# Bounds from the two-particle reduced Hamiltonian: two empty orbitals and three lone pairs of MgF⁻ at 1.75 Å

MgF⁻, with its nuclei 1.75 Å apart along z. We keep 6 electrons in 5 localized RHF/cc-pVDZ orbitals, and freeze the other 16. Filled in the mean field: 1 = px(F), 2 = py(F), 3 = s(Mg). Empty: 4 = px(Mg), 5 = sp(Mg).

H = Σ h_pq E_pq + ½ Σ (pq|rs) (E_pq E_rs − δ_qr E_ps), where E_pq = a†_p↑ a_q↑ + a†_p↓ a_q↓. It is defined by these rounded integrals, in units of 10 millihartree, with h_pq = h_qp and (pq|rs) = (qp|rs) = (rs|pq). Any others are zero.
h11 = −301, h22 = −301, h33 = −104, h44 = −107, h55 = −128, h14 = 28, h35 = −17
(11|11) = 83, (11|22) = 75, (11|33) = 19, (11|44) = 24, (11|55) = 33, (22|22) = 83, (22|33) = 19, (22|44) = 24, (22|55) = 33, (33|33) = 26, (33|44) = 24, (33|55) = 22, (44|44) = 25, (44|55) = 23, (55|55) = 26
(12|12) = 4, (14|14) = 2, (15|15) = 1, (25|25) = 1, (34|34) = 5, (35|35) = 3, (45|45) = 2
(11|14) = −11, (11|35) = 5, (22|14) = −9, (22|35) = 5, (33|14) = 1, (33|35) = −2, (44|35) = 1, (55|14) = −1, (55|35) = 2
(12|24) = −1, (13|34) = 1, (15|34) = 1, (15|45) = 1, (34|45) = 1

Proved bounds are rounded outwards, and the gaps between them come from the printed numbers. Means, estimates and other approximate numbers below are rounded one at a time, so a list of them can miss its exact total in the last digit, and one that shows as zero may just be small. The bounds and gains that are used to compare choices come from unrounded coefficients, so a proof with rounded ones can differ from them. Choices that are combined are tuned again together, so their gains do not simply add.

The aim is to bound the lowest energy E of 6 electrons from below, with a proof that diagonalizes only a two-particle matrix.

## A trial state

H is small enough to diagonalize numerically, so we use the ground state and its energy to choose a short trial state, allowing up to nine configurations and 36 determinants in all. For an upper bound, mix these configurations, where |22200⟩ means a†_1↑ a†_1↓ a†_2↑ a†_2↓ a†_3↑ a†_3↓ acting on the vacuum, and so on:
φ1 = |22200⟩
φ2 = |22020⟩
φ3 = |22002⟩
The determinant |22200⟩ has the energy −2·301 − 2·301 − 2·104 + 83 + 83 + 26 + 4·75 + 4·19 + 4·19 − 2·4 = −776. By the Slater–Condon rules, the lower triangle of ⟨φi|H + 776|φj⟩ is
φ1: 0
φ2: 5, 29
φ3: 3, 2, 60
Take ψ = 20 φ1 − 3 φ2 − φ3. Then ⟨ψ|H + 776|ψ⟩ = −387 and ⟨ψ|ψ⟩ = 410, so E ≤ −776 − 387/410 ≤ −776.94.

## Putting every pair in the lowest pair state

Each of N particles belongs to N − 1 pairs, so H is the sum over all pairs of M/(N − 1), where M = h(1) + h(2) + (N − 1) v(1, 2) is Coleman's reduced Hamiltonian for two particles, and v is the repulsion. If M's lowest eigenvalue is m, then M − m is a sum of projectors on pair states, each of which contributes the square of an operator that removes a pair. There are N(N − 1)/2 pairs, so E ≥ N m/2.

Write s12 for the singlet pair state of orbitals 1 and 2, t12 for their triplets, and so on. The diagonal of M is 2 h_pp + (N − 1)(pp|pp) for s_pp, and h_pp + h_qq + (N − 1)((pp|qq) ± (pq|pq)) for s_pq and t_pq. All eigenvalues below include the off-diagonal elements too, and were bounded in exact arithmetic.

With N = 6 electrons, the diagonal is
s11 −187, s12 −207, s13 −310, s14 −278, s15 −259, s22 −187, s23 −310, s24 −288, s25 −259, s33 −78, s34 −66, s35 −107, s44 −89, s45 −110, s55 −126
t12 −247, t13 −310, t14 −298, t15 −269, t23 −310, t24 −288, t25 −269, t34 −116, t35 −137, t45 −130
Its lowest singlet and triplet eigenvalues are at least −316.89 and −315.5, so E ≥ −3·316.89 = −950.67.

The same can be done with the 4 holes. The completely filled state has the energy −491. Holes repel each other as electrons do, and their one-particle matrix is minus the Fock matrix of that state, h′_pq = −h_pq − Σ_r (2 (pq|rr) − (pr|rq)):
h′11 = −77, h′22 = −79, h′33 = −82, h′44 = −99, h′55 = −113, h′14 = 2, h′35 = −4

With N = 4 holes, the diagonal is
s11 95, s12 81, s13 −102, s14 −98, s15 −88, s22 91, s23 −104, s24 −106, s25 −90, s33 −86, s34 −94, s35 −120, s44 −123, s45 −137, s55 −148
t12 57, t13 −102, t14 −110, t15 −94, t23 −104, t24 −106, t25 −96, t34 −124, t35 −138, t45 −149
Its lowest singlet and triplet eigenvalues are at least −150.7 and −149.99, so E ≥ −491 − 2·150.7 = −792.4.

Holes do better, so go on with holes. The bound is still about 15.5 below the upper bound.

## Limits on how the pairs can be distributed

From now on let s12 and t12 also stand for the mean numbers of hole pairs in those states, and n1 for the mean number of holes in orbital 1. Counting pairs gives 3 n1 = 2 s11 + Σ_q (s1q + t1q), over q ≠ 1. The bound lets all 6 pairs sit in one state, which fermions can't do. None of these quantities can be negative:
- 3 − Σ s, summed over all singlet states, which is half the excess of the total spin squared over its least value.
- 1 − n_p + s_pp, 2 − n_p − n_q + 2 s_pq and 6 − 3 n_p − 3 n_q + 2 t_pq, from squaring the operators that add a pair of holes (the D condition).
- n_p − 2 s_pp, n_p + s_pq − t_pq and 3 n_p − 3 s_pq − t_pq, from squaring the operators that flip a spin in p, or move a particle from p to q without or with a spin matrix (the G condition).
Subtracting any positive multiples of them from H only lowers it, and changes only the diagonal of M and a constant. Subtracting x s_pq or x t_pq lowers that element by 3x, and subtracting x n_p lowers each element by x for each of its particles in p.

Optimizing all 71 quantities together shows that they could raise the bound to about −781.55 (computed, not proved), and we look for a short proof that comes close to that. We add a few quantities at a time, and stop when the rest would close little of the gap to the upper bound.

## Round 1

The bound so far would be reached by about these numbers of pairs, after sharing out any under 0.1 among the rest:
s33 = 0.11, s35 = 0.1, s55 = 5.79
They imply n ≈ (0.00, 0.00, 0.11, 0.00, 3.89), against (0.00, 0.00, 0.05, 1.96, 2.00) in ψ. That puts more than two holes in orbital 5. By itself a quantity can help only if it is negative for these numbers, and it can be used most heavily if it is nearly zero in ψ. Each table has a selection of the quantities not yet subtracted. Of those that are clearly negative, it has up to seven that are most negative compared with their effect on M, and any with Σ s. Of those that are clearly positive, it has the one that is smallest in ψ. The last column is what each quantity would add alone, with the best multiples (computed, not proved).

| quantity | for these numbers | in ψ | gain |
| --- | --- | --- | --- |
| 3 − Σ s | −3.00 | 0.00 | 0.7 |
| n5 − 2 s55 | −7.69 | 0.00 | 1.1 |
| 2 − n1 − n5 + 2 s15 | −1.89 | 0.00 | 1.4 |
| 6 − 3 n1 − 3 n5 + 2 t15 | −5.68 | 0.01 | 1.4 |
| 6 − 3 n2 − 3 n5 + 2 t25 | −5.68 | 0.01 | 1.4 |
| 2 − n3 − n4 + 2 s34 | 1.89 | 0.00 | 0.0 |
| 6 − 3 n3 − 3 n5 + 2 t35 | −6.00 | 0.00 | 1.4 |
| 6 − 3 n4 − 3 n5 + 2 t45 | −5.68 | 0.00 | 0.7 |

Optimizing these together, and leaving out those that add little, leads us to subtract
10.7(2 − n3 − n4 + 2 s34) + 3.8(6 − 3 n3 − 3 n5 + 2 t35)

This leaves the constant 44.2 to pay, and the diagonal of M becomes
s11 95, s12 81, s13 −79.9, s14 −87.3, s15 −76.6, s22 91, s23 −81.9, s24 −95.3, s25 −78.6, s33 −41.8, s34 −125.4, s35 −86.5, s44 −101.6, s45 −114.9, s55 −125.2
t12 57, t13 −79.9, t14 −99.3, t15 −82.6, t23 −81.9, t24 −95.3, t25 −84.6, t34 −91.2, t35 −127.3, t45 −126.9
Its lowest singlet and triplet eigenvalues are at least −127.7 and −127.77, so E ≥ −491 − 2·127.77 − 44.2 = −790.74.

## Round 2

The bound so far would be reached by about these numbers of pairs, after sharing out any under 0.1 among the rest:
t45 = 6
They imply n ≈ (0.00, 0.00, 0.00, 2.00, 2.00).

| quantity | for these numbers | in ψ | gain |
| --- | --- | --- | --- |
| 3 − Σ s | 3.00 | 0.00 | 0.0 |
| 1 − n4 + s44 | −1.00 | 0.02 | 4.7 |
| 1 − n5 + s55 | −1.00 | 0.00 | 4.5 |
| 2 − n4 − n5 + 2 s45 | −2.00 | 0.00 | 4.0 |
| n4 + s45 − t45 | −4.00 | 0.00 | 8.0 |
| n5 + s45 − t45 | −4.00 | 0.04 | 5.8 |

Optimizing these together with the ones subtracted earlier, and leaving out those that add little, leads us to subtract, in all,
0.9(1 − n4 + s44) + 2.2(6 − 3 n3 − 3 n5 + 2 t35) + 2.1(n4 + s45 − t45)

This leaves the constant 14.1 to pay, and the diagonal of M becomes
s11 95, s12 81, s13 −95.4, s14 −99.2, s15 −81.4, s22 91, s23 −97.4, s24 −107.2, s25 −83.4, s33 −72.8, s34 −88.6, s35 −106.8, s44 −128.1, s45 −137.9, s55 −134.8
t12 57, t13 −95.4, t14 −111.2, t15 −87.4, t23 −97.4, t24 −107.2, t25 −89.4, t34 −118.6, t35 −138, t45 −137.3
Its lowest singlet and triplet eigenvalues are at least −138.53 and −138.5, so E ≥ −491 − 2·138.53 − 14.1 = −782.16.

## Where the slack is

As we saw, all the quantities together give about −781.55. They only change the diagonal of M. The full D, Q and G conditions, whose squares also mix different orbitals, would give about −777.11 with the same limit on the spin (both computed, not proved).

The lower bound is at most 5.22 below the upper bound. Evaluating each nonnegative part in ψ shows where that slack lies.

| part | slack |
| --- | --- |
| 0.9(1 − n4 + s44) | 0.02 |
| 2.2(6 − 3 n3 − 3 n5 + 2 t35) | 0.00 |
| 2.1(n4 + s45 − t45) | 0.01 |
| the pairs above the lowest eigenvalue of M | 5.19 |

## Result

So −782.16 ≤ E ≤ −776.94 is proved for this Hamiltonian. The window is 5.22 wide (about 52 millihartree). Diagonalizing in floating point gives E ≈ −777.10, which isn't part of the proof.

# The same method for two empty orbitals and three lone pairs of MgF⁻ at 2.55 Å

MgF⁻, with its nuclei 2.55 Å apart along z. We keep 6 electrons in 5 localized RHF/cc-pVDZ orbitals, and freeze the other 16. Filled in the mean field: 1 = px(F), 2 = py(F), 3 = s(Mg). Empty: 4 = px(Mg), 5 = sp(Mg).

H = Σ h_pq E_pq + ½ Σ (pq|rs) (E_pq E_rs − δ_qr E_ps), where E_pq = a†_p↑ a_q↑ + a†_p↓ a_q↓. It is defined by these rounded integrals, in units of 10 millihartree, with h_pq = h_qp and (pq|rs) = (qp|rs) = (rs|pq). Any others are zero.
h11 = −288, h22 = −288, h33 = −97, h44 = −92, h55 = −120, h14 = 20, h35 = −17
(11|11) = 85, (11|22) = 76, (11|33) = 16, (11|44) = 19, (11|55) = 28, (22|22) = 85, (22|33) = 16, (22|44) = 18, (22|55) = 28, (33|33) = 27, (33|44) = 24, (33|55) = 23, (44|44) = 25, (44|55) = 23, (55|55) = 26
(12|12) = 4, (14|14) = 1, (15|15) = 1, (25|25) = 1, (34|34) = 5, (35|35) = 4, (45|45) = 2
(11|14) = −8, (11|35) = 5, (22|14) = −7, (22|35) = 5, (33|14) = 1, (33|35) = −1, (44|35) = 1, (55|14) = −1, (55|35) = 2
(34|45) = 1

The aim is to bound the lowest energy E of 6 electrons from below, with a proof that diagonalizes only a two-particle matrix.

## A trial state

H is small enough to diagonalize numerically, so we use the ground state and its energy to choose a short trial state, allowing up to nine configurations and 36 determinants in all. For an upper bound, mix these configurations, where |22200⟩ means a†_1↑ a†_1↓ a†_2↑ a†_2↓ a†_3↑ a†_3↓ acting on the vacuum, and so on:
φ1 = |22200⟩
φ2 = |22020⟩
φ3 = |22002⟩
The determinant |22200⟩ has the energy −2·288 − 2·288 − 2·97 + 85 + 85 + 27 + 4·76 + 4·16 + 4·16 − 2·4 = −725. By the Slater–Condon rules, the lower triangle of ⟨φi|H + 725|φj⟩ is
φ1: 0
φ2: 5, 26
φ3: 4, 2, 45
Take ψ = 10 φ1 − 2 φ2 − φ3. Then ⟨ψ|H + 725|ψ⟩ = −123 and ⟨ψ|ψ⟩ = 105, so E ≤ −725 − 123/105 ≤ −726.17.

## Putting every pair in the lowest pair state

All eigenvalues below include the off-diagonal elements too, and were bounded in exact arithmetic.

With N = 6 electrons, the diagonal is
s11 −151, s12 −176, s13 −305, s14 −280, s15 −263, s22 −151, s23 −305, s24 −290, s25 −263, s33 −59, s34 −44, s35 −82, s44 −59, s45 −87, s55 −110
t12 −216, t13 −305, t14 −290, t15 −273, t23 −305, t24 −290, t25 −273, t34 −94, t35 −122, t45 −107
Its lowest singlet and triplet eigenvalues are at least −308.78 and −309.66, so E ≥ −3·309.66 = −928.98.

The same can be done with the 4 holes. The completely filled state has the energy −474. Holes repel each other as electrons do, and their one-particle matrix is minus the Fock matrix of that state, h′_pq = −h_pq − Σ_r (2 (pq|rr) − (pr|rq)):
h′11 = −69, h′22 = −68, h′33 = −79, h′44 = −93, h′55 = −102, h′14 = 2, h′35 = −5

With N = 4 holes, the diagonal is
s11 117, s12 103, s13 −100, s14 −102, s15 −84, s22 119, s23 −99, s24 −107, s25 −83, s33 −77, s34 −85, s35 −100, s44 −111, s45 −120, s55 −126
t12 79, t13 −100, t14 −108, t15 −90, t23 −99, t24 −107, t25 −89, t34 −115, t35 −124, t45 −132
Its lowest singlet and triplet eigenvalues are at least −129.57 and −133.47, so E ≥ −474 − 2·133.47 = −740.94.

Holes do better, so go on with holes. The bound is still about 14.8 below the upper bound.

## Limits on how the pairs can be distributed

From now on let s12 and t12 also stand for the mean numbers of hole pairs in those states, and n1 for the mean number of holes in orbital 1. Counting pairs gives 3 n1 = 2 s11 + Σ_q (s1q + t1q), over q ≠ 1. None of these quantities can be negative:
- 3 − Σ s, summed over all singlet states, which is half the excess of the total spin squared over its least value.
- 1 − n_p + s_pp, 2 − n_p − n_q + 2 s_pq and 6 − 3 n_p − 3 n_q + 2 t_pq, from squaring the operators that add a pair of holes (the D condition).
- n_p − 2 s_pp, n_p + s_pq − t_pq and 3 n_p − 3 s_pq − t_pq, from squaring the operators that flip a spin in p, or move a particle from p to q without or with a spin matrix (the G condition).
Subtracting x s_pq or x t_pq lowers that element by 3x, and subtracting x n_p lowers each element by x for each of its particles in p.

Optimizing all 71 quantities together shows that they could raise the bound to about −730.82 (computed, not proved), and we look for a short proof that comes close to that.

## Round 1

The bound so far would be reached by about these numbers of pairs, after sharing out any under 0.1 among the rest:
t34 = 0.45, t45 = 5.55
They imply n ≈ (0.00, 0.00, 0.15, 2.00, 1.85), against (0.00, 0.00, 0.10, 1.92, 1.98) in ψ. The last column is what each quantity would add alone, with the best multiples (computed, not proved).

| quantity | for these numbers | in ψ | gain |
| --- | --- | --- | --- |
| 3 − Σ s | 3.00 | 0.00 | 0.0 |
| 1 − n4 + s44 | −1.00 | 0.04 | 3.8 |
| 1 − n5 + s55 | −0.85 | 0.01 | 1.8 |
| 2 − n3 − n4 + 2 s34 | −0.15 | 0.00 | 0.5 |
| n3 + s34 − t34 | −0.30 | 0.08 | 1.4 |
| 2 − n4 − n5 + 2 s45 | −1.85 | 0.00 | 4.1 |
| n4 + s45 − t45 | −3.55 | 0.02 | 7.6 |
| n5 + s45 − t45 | −3.70 | 0.08 | 3.8 |

Optimizing these together, and leaving out those that add little, leads us to subtract
1.4(3 − Σ s) + 2.3(1 − n4 + s44) + 1.8(n3 + s34 − t34) + 3(n4 + s45 − t45)

This leaves the constant 6.5 to pay, and the diagonal of M becomes
s11 121.2, s12 107.2, s13 −97.6, s14 −98.5, s15 −79.8, s22 123.2, s23 −96.6, s24 −103.5, s25 −78.8, s33 −76.4, s34 −88.7, s35 −97.6, s44 −115.1, s45 −125.5, s55 −121.8
t12 79, t13 −101.8, t14 −108.7, t15 −90, t23 −100.8, t24 −107.7, t25 −89, t34 −112.1, t35 −125.8, t45 −123.7
Its lowest singlet and triplet eigenvalues are at least −125.79 and −125.8, so E ≥ −474 − 2·125.8 − 6.5 = −732.1.

## Round 2

The bound so far would be reached by about these numbers of pairs, after sharing out any under 0.1 among the rest:
s44 = 0.21, s45 = 0.83, s55 = 1.95, t34 = 0.36, t35 = 0.59, t45 = 2.06
They imply n ≈ (0.00, 0.00, 0.32, 1.22, 2.46).

| quantity | for these numbers | in ψ | gain |
| --- | --- | --- | --- |
| n3 − 2 s33 | 0.32 | 0.00 | 0.0 |
| n5 − 2 s55 | −1.44 | 0.00 | 1.0 |
| 6 − 3 n1 − 3 n5 + 2 t15 | −1.38 | 0.06 | 0.8 |
| 6 − 3 n2 − 3 n5 + 2 t25 | −1.38 | 0.06 | 0.8 |
| 2 − n3 − n5 + 2 s35 | −0.78 | 0.00 | 0.9 |
| 6 − 3 n3 − 3 n5 + 2 t35 | −1.15 | 0.00 | 0.7 |
| 6 − 3 n4 − 3 n5 + 2 t45 | −0.93 | 0.00 | 0.8 |
| 3 n4 − 3 s45 − t45 | −0.88 | 0.06 | 0.4 |

Optimizing these together with the ones subtracted earlier, and leaving out those that add little, leads us to subtract, in all,
(1 − n4 + s44) + 3.7(n3 + s34 − t34) + 1.1(2 − n3 − n5 + 2 s35) + 0.4(6 − 3 n3 − 3 n5 + 2 t35) + 2.2(n4 + s45 − t45)

This leaves the constant 5.6 to pay, and the diagonal of M becomes
s11 117, s12 103, s13 −101.4, s14 −103.2, s15 −81.7, s22 119, s23 −100.4, s24 −108.2, s25 −80.7, s33 −79.8, s34 −98.7, s35 −105.7, s44 −116.4, s45 −125.5, s55 −121.4
t12 79, t13 −101.4, t14 −109.2, t15 −87.7, t23 −100.4, t24 −108.2, t25 −86.7, t34 −106.5, t35 −125.5, t45 −124.3
Its lowest singlet and triplet eigenvalues are at least −125.73 and −125.75, so E ≥ −474 − 2·125.75 − 5.6 = −731.1.

## Where the slack is

As we saw, all the quantities together give about −730.82. They only change the diagonal of M. The full D, Q and G conditions, whose squares also mix different orbitals, would give about −726.42 with the same limit on the spin (both computed, not proved).

The lower bound is at most 4.93 below the upper bound.

| part | slack |
| --- | --- |
| (1 − n4 + s44) | 0.04 |
| 3.7(n3 + s34 − t34) | 0.28 |
| 1.1(2 − n3 − n5 + 2 s35) | 0.00 |
| 0.4(6 − 3 n3 − 3 n5 + 2 t35) | 0.00 |
| 2.2(n4 + s45 − t45) | 0.04 |
| the pairs above the lowest eigenvalue of M | 4.57 |

## Result

So −731.10 ≤ E ≤ −726.17 is proved for this Hamiltonian. The window is 4.93 wide (about 49 millihartree). Diagonalizing in floating point gives E ≈ −726.40, which isn't part of the proof.

# The same method for two empty orbitals and three lone pairs of MgF⁻ at 4.10 Å

MgF⁻, with its nuclei 4.10 Å apart along z. We keep 6 electrons in 5 localized RHF/cc-pVDZ orbitals, and freeze the other 16. Filled in the mean field: 1 = px(F), 2 = py(F), 3 = s(Mg). Empty: 4 = px(Mg), 5 = pz(Mg).

H = Σ h_pq E_pq + ½ Σ (pq|rs) (E_pq E_rs − δ_qr E_ps), where E_pq = a†_p↑ a_q↑ + a†_p↓ a_q↓. It is defined by these rounded integrals, in units of 10 millihartree, with h_pq = h_qp and (pq|rs) = (qp|rs) = (rs|pq). Any others are zero.
h11 = −272, h22 = −272, h33 = −88, h44 = −74, h55 = −87, h14 = 7, h35 = −11
(11|11) = 85, (11|22) = 77, (11|33) = 12, (11|44) = 12, (11|55) = 16, (22|22) = 85, (22|33) = 12, (22|44) = 12, (22|55) = 16, (33|33) = 28, (33|44) = 25, (33|55) = 25, (44|44) = 25, (44|55) = 23, (55|55) = 26
(12|12) = 4, (34|34) = 6, (35|35) = 5, (45|45) = 2
(11|14) = −3, (11|35) = 3, (22|14) = −2, (22|35) = 3, (33|35) = −1, (44|35) = 1, (55|35) = 2
(34|45) = 1

The aim is to bound the lowest energy E of 6 electrons from below, with a proof that diagonalizes only a two-particle matrix.

## A trial state

H is small enough to diagonalize numerically, so we use the ground state and its energy to choose a short trial state, allowing up to nine configurations and 36 determinants in all. For an upper bound, mix these configurations, where |22200⟩ means a†_1↑ a†_1↓ a†_2↑ a†_2↓ a†_3↑ a†_3↓ acting on the vacuum, and so on:
φ1 = |22200⟩
φ2 = |22020⟩
φ3 = |22002⟩
The determinant |22200⟩ has the energy −2·272 − 2·272 − 2·88 + 85 + 85 + 28 + 4·77 + 4·12 + 4·12 − 2·4 = −670. By the Slater–Condon rules, the lower triangle of ⟨φi|H + 670|φj⟩ is
φ1: 0
φ2: 6, 25
φ3: 5, 2, 32
Take ψ = 10 φ1 − 2 φ2 − φ3. Then ⟨ψ|H + 670|ψ⟩ = −200 and ⟨ψ|ψ⟩ = 105, so E ≤ −670 − 200/105 ≤ −671.90.

## Putting every pair in the lowest pair state

All eigenvalues below include the off-diagonal elements too, and were bounded in exact arithmetic.

With N = 6 electrons, the diagonal is
s11 −119, s12 −139, s13 −300, s14 −286, s15 −279, s22 −119, s23 −300, s24 −286, s25 −279, s33 −36, s34 −7, s35 −25, s44 −23, s45 −36, s55 −44
t12 −179, t13 −300, t14 −286, t15 −279, t23 −300, t24 −286, t25 −279, t34 −67, t35 −75, t45 −56
Its lowest singlet and triplet eigenvalues are at least −300.91 and −300.95, so E ≥ −3·300.95 = −902.85.

The same can be done with the 4 holes. The completely filled state has the energy −451. Holes repel each other as electrons do, and their one-particle matrix is minus the Fock matrix of that state, h′_pq = −h_pq − Σ_r (2 (pq|rr) − (pr|rq)):
h′11 = −43, h′22 = −43, h′33 = −77, h′44 = −87, h′55 = −92, h′35 = −3

With N = 4 holes, the diagonal is
s11 169, s12 157, s13 −84, s14 −94, s15 −87, s22 169, s23 −84, s24 −94, s25 −87, s33 −70, s34 −71, s35 −79, s44 −99, s45 −104, s55 −106
t12 133, t13 −84, t14 −94, t15 −87, t23 −84, t24 −94, t25 −87, t34 −107, t35 −109, t45 −116
Its lowest singlet and triplet eigenvalues are at least −113.46 and −116.91, so E ≥ −451 − 2·116.91 = −684.82.

Holes do better, so go on with holes. The bound is still about 12.9 below the upper bound.

## Limits on how the pairs can be distributed

From now on let s12 and t12 also stand for the mean numbers of hole pairs in those states, and n1 for the mean number of holes in orbital 1. Counting pairs gives 3 n1 = 2 s11 + Σ_q (s1q + t1q), over q ≠ 1. None of these quantities can be negative:
- 3 − Σ s, summed over all singlet states, which is half the excess of the total spin squared over its least value.
- 1 − n_p + s_pp, 2 − n_p − n_q + 2 s_pq and 6 − 3 n_p − 3 n_q + 2 t_pq, from squaring the operators that add a pair of holes (the D condition).
- n_p − 2 s_pp, n_p + s_pq − t_pq and 3 n_p − 3 s_pq − t_pq, from squaring the operators that flip a spin in p, or move a particle from p to q without or with a spin matrix (the G condition).
Subtracting x s_pq or x t_pq lowers that element by 3x, and subtracting x n_p lowers each element by x for each of its particles in p.

Optimizing all 71 quantities together shows that they could raise the bound to about −675.88 (computed, not proved), and we look for a short proof that comes close to that.

## Round 1

The bound so far would be reached by about these numbers of pairs, after sharing out any under 0.1 among the rest:
t34 = 0.5, t45 = 5.5
They imply n ≈ (0.00, 0.00, 0.17, 2.00, 1.83), against (0.00, 0.00, 0.10, 1.92, 1.98) in ψ. The last column is what each quantity would add alone, with the best multiples (computed, not proved).

| quantity | for these numbers | in ψ | gain |
| --- | --- | --- | --- |
| 3 − Σ s | 3.00 | 0.00 | 0.0 |
| 1 − n4 + s44 | −1.00 | 0.04 | 3.0 |
| 1 − n5 + s55 | −0.83 | 0.01 | 1.8 |
| 2 − n3 − n4 + 2 s34 | −0.17 | 0.00 | 0.6 |
| n3 + s34 − t34 | −0.33 | 0.08 | 0.9 |
| 2 − n4 − n5 + 2 s45 | −1.83 | 0.00 | 3.9 |
| n4 + s45 − t45 | −3.50 | 0.02 | 5.7 |
| n5 + s45 − t45 | −3.67 | 0.08 | 3.8 |

Optimizing these together, and leaving out those that add little, leads us to subtract
2.2(3 − Σ s) + 2.3(1 − n4 + s44) + 3.3(2 − n3 − n4 + 2 s34) + 3.4(n4 + s45 − t45)

This leaves the constant 15.5 to pay, and the diagonal of M becomes
s11 175.6, s12 163.6, s13 −74.1, s14 −85.2, s15 −80.4, s22 175.6, s23 −74.1, s24 −85.2, s25 −80.4, s33 −56.8, s34 −78.7, s35 −69.1, s44 −94.9, s45 −105.4, s55 −99.4
t12 133, t13 −80.7, t14 −91.8, t15 −87, t23 −80.7, t24 −91.8, t25 −87, t34 −101.5, t35 −105.7, t45 −103.6
Its lowest singlet and triplet eigenvalues are at least −105.74 and −105.73, so E ≥ −451 − 2·105.74 − 15.5 = −677.98.

## Round 2

The bound so far would be reached by about these numbers of pairs, after sharing out any under 0.1 among the rest:
s33 = 0.43, s35 = 0.13, s44 = 0.29, s45 = 0.52, s55 = 1.63, t34 = 0.95, t35 = 0.24, t45 = 1.81
They imply n ≈ (0.00, 0.00, 0.73, 1.29, 1.99).

| quantity | for these numbers | in ψ | gain |
| --- | --- | --- | --- |
| n3 − 2 s33 | −0.13 | 0.00 | 0.1 |
| n4 − 2 s44 | 0.71 | 0.00 | 0.0 |
| n5 − 2 s55 | −1.27 | 0.00 | 0.8 |
| n3 + s34 − t34 | −0.22 | 0.08 | 0.1 |
| 2 − n3 − n5 + 2 s35 | −0.45 | 0.00 | 0.7 |
| 6 − 3 n3 − 3 n5 + 2 t35 | −1.66 | 0.00 | 1.4 |
| 2 − n4 − n5 + 2 s45 | −0.23 | 0.00 | 0.1 |
| 6 − 3 n4 − 3 n5 + 2 t45 | −0.20 | 0.00 | 0.1 |

Optimizing these together with the ones subtracted earlier, and leaving out those that add little, leads us to subtract, in all,
0.8(1 − n4 + s44) + 6.1(2 − n3 − n4 + 2 s34) + 1.7(2 − n3 − n5 + 2 s35) + 1.6(6 − 3 n3 − 3 n5 + 2 t35) + 2(n4 + s45 − t45)

This leaves the constant 26 to pay, and the diagonal of M becomes
s11 169, s12 157, s13 −71.4, s14 −89.1, s15 −80.5, s22 169, s23 −71.4, s24 −89.1, s25 −80.5, s33 −44.8, s34 −90.1, s35 −70.1, s44 −91.6, s45 −98.6, s55 −93
t12 133, t13 −71.4, t14 −89.1, t15 −80.5, t23 −71.4, t24 −89.1, t25 −80.5, t34 −89.5, t35 −99.5, t45 −98.6
Its lowest singlet and triplet eigenvalues are at least −99.6 and −99.5, so E ≥ −451 − 2·99.6 − 26 = −676.2.

## Where the slack is

As we saw, all the quantities together give about −675.88. They only change the diagonal of M. The full D, Q and G conditions, whose squares also mix different orbitals, would give about −671.98 with the same limit on the spin (both computed, not proved).

The lower bound is at most 4.30 below the upper bound.

| part | slack |
| --- | --- |
| 0.8(1 − n4 + s44) | 0.03 |
| 6.1(2 − n3 − n4 + 2 s34) | 0.00 |
| 1.7(2 − n3 − n5 + 2 s35) | 0.00 |
| 1.6(6 − 3 n3 − 3 n5 + 2 t35) | 0.00 |
| 2(n4 + s45 − t45) | 0.04 |
| the pairs above the lowest eigenvalue of M | 4.23 |

## Result

So −676.20 ≤ E ≤ −671.90 is proved for this Hamiltonian. The window is 4.30 wide (about 43 millihartree). Diagonalizing in floating point gives E ≈ −671.98, which isn't part of the proof.